The mixture A₆B in a one-dimensional trap, with Gaussian forces

Six bosons A of mass 4 and one particle B of mass 3 move in ℝ, each with p²/2m + ½mx² (ħ = ω = 1). A pair at distance r has V = 0.5 exp(−r²) for AA and V = −exp(−r²) for AB. E is the ground-state energy.

Bounds, including those on the pairs' levels, are rounded outwards (lower ones down, upper ones up). The gap and percentages come from the printed numbers.

The total mass is 24 + 3 = 27. Post's identity makes H − 1/2 a sum of pair terms ½wp² + ½kr² + V, with k = mm′/27 and w = (m + m′)²/(27mm′). Bazley's projection certifies their levels.
pair | number | k | w | √(wk) | first order | level ≥
AA | 15 | 16/27 | 4/27 | 0.296296 | 0.1481 + 0.4082 | 0.5338
AB | 6 | 4/9 | 49/324 | 0.25926 | 0.1296 − 0.7947 | −0.7183
So E ≥ 0.5 + 15 × 0.5338 − 6 × 0.7183 = 4.1972.

The internal kinetic energy of A₆ can be reshared, since any normalized mix of pᵢ − P/N, pⱼ − P′/N′ and two species' relative momentum is conjugate to r, with P and P′ their total momenta. A share s from N bosons of total mass M gives like pairs w = 4s/M, and n unlike pairs √w = Σ√(s(N − 1)²/Mn) + √((M + M′)²/27MM′n). A gives 0.35 (was 8/9) to AA and 0.65 (was 1/9) to AB (0.21 s to optimize).
pair | w, rounded down | √(wk) | first order | level ≥
AA | 0.35 × 1/6 ≥ 0.058333 | 0.1859 | 0.0930 + 0.4362 | 0.5043
AB | [√(0.65 × 25/144) + √(1/16)]² ≥ 0.34331 | 0.3906 | 0.1953 − 0.7295 | −0.5911
Now E ≥ 0.5 + 15 × 0.5043 − 6 × 0.5911 = 4.5179.

From above take exp(−½Σar²), with a = 0.37 for AA and 0.83 for AB. A pair has ⟨r²⟩ = (1/2)R and ⟨exp(−r²)⟩ = (1 + R)^(−1/2), where R is its resistance in a network of conductances a. Modes within A have stiffness 6 × 0.37 + 1 × 0.83 = 3.05. Energies are rounded up.
pair | R | (1/4)a(1/m + 1/m′) | (1/4)kR | ⟨V⟩ | all such pairs
AA | 2/3.05 ≈ 0.6557 | 0.04625 | 0.09715 | 0.38858 | 7.97970
AB | (5/6)/3.05 + 1/4.980 ≈ 0.47403 | 0.12105 | 0.05267 | −0.82365 | −3.89958
With the centre of mass, E ≤ 4.5802.

So 4.5179 ≤ E ≤ 4.5802. The gap 0.0623 is 0.58% of the trial state's Σ|⟨V⟩| = 10.8, and resharing closed 84% of Post's. Gaussians of the unrounded widths overshoot the reshared levels by totals of 0.0550 for AA and 0.0071 for AB, leaving 0.0002 for the trial state's extra kinetic energy and rounding. Repulsion wins, as E is above the free 3.5.

Changing only AB gives:
V for AB | A's share to AB | Post | reshared | upper
exp(−r²) | 0.22 | 12.983 | 13.005 | 13.487
−0.5 exp(−r²) | 0.5 | 6.801 | 6.961 | 7.019
−2 exp(−r²) | 0.82 | −1.185 | −0.535 | −0.457